A trapped atom with Weyl spin–orbit coupling

A spin-½ particle in three continuum dimensions has H = ½p² + ½r² + 0.75σ·p, with Pauli matrices σ and ħ = m = 1. Enclose E, the third level of total angular momentum J = 5/2.

Bounds, including intermediate ones, are rounded outwards (lower ones down, upper ones up). Relative gaps and percentages come from the printed numbers.

The oscillator states (n, ℓ) in this sector have ℓ = 2 or 3, and energy 2n + ℓ + 3/2. The term in σ·p joins (n, 2) to (n, 3), with the squared element 0.5625(n + 7/2), and (n, 3) to (n + 1, 2), with 0.5625(n + 1). The sector is a chain with energies aᵢ and bonds bᵢ from i to i + 1:
i | n, ℓ | aᵢ | bᵢ²
0 | 0, 2 | 3.5 | 63/32
1 | 0, 3 | 4.5 | 0.5625
2 | 1, 2 | 5.5 | 81/32
3 | 1, 3 | 6.5 | 1.125
4 | 2, 2 | 7.5 | 99/32
5 | 2, 3 | 8.5 | 1.6875
6 | 3, 2 | 9.5 | 3.65625
7 | 3, 3 | 10.5 | 2.25
8 | 4, 2 | 11.5 | 4.21875
9 | 4, 3 | 12.5 | 2.8125
10 | 5, 2 | 13.5 | 4.78125
11 | 5, 3 | 14.5 | 3.375

Cutting the chain gives upper bounds. For lower bounds, Cauchy–Schwarz trades each bond b of the tail for shifts −w and −b²/w of its two sites. If the tail then stays above ε, there are at most as many levels below ε as negative pivots dᵢ = aᵢ − ε − bᵢ²/dᵢ₊₁.

Keep 5 sites, with w alternating between 1.3 and 0.61 from b₄ on. Site 5 becomes 8.5 − 0.61 − (99/32)/1.3 ≥ 5.51, and site 6 becomes 9.5 − 1.3 − 1.6875/0.61 ≥ 5.43. Every two sites these rise by 1.6 and 1.1. At ε = 5.43:
  d₄ = 2.07 − 1.3 ≈ 0.770
  d₃ = 1.07 − 1.125/0.770 ≈ −0.39104
  d₂ = 0.07 + (81/32)/0.39104 ≈ 6.543
  d₁ = −0.93 − 0.5625/6.543 ≈ −1.01597
  d₀ = −1.93 + (63/32)/1.01597 ≈ 0.0078
With two negative pivots, E ≥ 5.43. The plain cut at ε = 5.55 has
  d₄ = 1.95
  d₃ = 0.95 − 1.125/1.95 ≈ 0.37308
  d₂ = −0.05 − (81/32)/0.37308 ≈ −6.835
  d₁ = −1.05 + 0.5625/6.835 ≈ −0.9677
  d₀ = −2.05 + (63/32)/0.9677 ≈ −0.016
With three negative pivots, E ≤ 5.55.

Keep 10 sites, with w alternating between 0.38 and 0.56 from b₉ on. Site 10 becomes 13.5 − 0.56 − 2.8125/0.38 ≥ 5.5386842, and site 11 becomes 14.5 − 0.38 − 4.78125/0.56 ≥ 5.5820535. Every two sites these rise by 0.52 and 1.0. At ε = 5.4463498:
  d₉ = 7.0536502 − 0.38 ≈ 6.6736502
  d₈ = 6.0536502 − 4.21875/6.6736502 ≈ 5.4214998964
  d₇ = 5.0536502 − 2.25/5.4214998964 ≈ 4.63863589713
  d₆ = 4.0536502 − 3.65625/4.63863589713 ≈ 3.26543356022
  d₅ = 3.0536502 − 1.6875/3.26543356022 ≈ 2.53687349367
  d₄ = 2.0536502 − (99/32)/2.53687349367 ≈ 0.83413728076
  d₃ = 1.0536502 − 1.125/0.83413728076 ≈ −0.2950486604
  d₂ = 0.0536502 + (81/32)/0.2950486604 ≈ 8.6327435
  d₁ = −0.9463498 − 0.5625/8.6327435 ≈ −1.01150869
  d₀ = −1.9463498 + (63/32)/1.01150869 ≈ 0.00000026
With two negative pivots, E ≥ 5.4463498. The plain cut at ε = 5.4463551 has
  d₉ = 7.0536449
  d₈ = 6.0536449 − 4.21875/7.0536449 ≈ 5.45554986
  d₇ = 5.0536449 − 2.25/5.45554986 ≈ 4.64122084
  d₆ = 4.0536449 − 3.65625/4.64122084 ≈ 3.26586726
  d₅ = 3.0536449 − 1.6875/3.26586726 ≈ 2.53693682
  d₄ = 2.0536449 − (99/32)/2.53693682 ≈ 0.834162422
  d₃ = 1.0536449 − 1.125/0.834162422 ≈ −0.295013311
  d₂ = 0.0536449 + (81/32)/0.295013311 ≈ 8.63376622
  d₁ = −0.9463551 − 0.5625/8.63376622 ≈ −1.011506273
  d₀ = −1.9463551 + (63/32)/1.011506273 ≈ −0.00000039
With three negative pivots, E ≤ 5.4463551.

In exact arithmetic, with gaps relative to the oscillator energy 1:
sites | first w | lower | upper | relative gap | seconds
3 | 1.9 | 4.2 | 6.2 | 2.0 | 0.03
4 | 1.3 | 5.13 | 5.62 | 0.49 | 0.03
5 | 1.3 | 5.43 | 5.55 | 0.12 | 0.04
6 | 0.52 | 5.444 | 5.476 | 0.032 | 0.04
8 | 0.42 | 5.44633 | 5.44709 | 7.6e-4 | 0.04
10 | 0.38 | 5.4463498 | 5.4463551 | 5.3e-6 | 0.04
12 | 0.36 | 5.446349932 | 5.446349949 | 1.7e-8 | 0.04

The eigenstate's weights on sites 0 to 9 are about 0.2255, 0.4340, 0.0033, 0.0953, 0.1540, 0.0740, 0.0117, 0.0020, 1.5e-4 and 1.4e-5 (uncertified). Second-order perturbation theory from site 2 gives 5.5 + 0.5625/1 − (81/32)/1 ≈ 3.531, which is below the best lower bound by 192% of 1.

The lowest level at four values of J:
J | without σ·p | lower | upper
1/2 | 1.5 | 0.88106 | 0.88107
3/2 | 2.5 | 1.63392 | 1.63393
5/2 | 3.5 | 2.42873 | 2.42874
7/2 | 4.5 | 3.24926 | 3.24927
Of these, J = 1/2 is the lowest.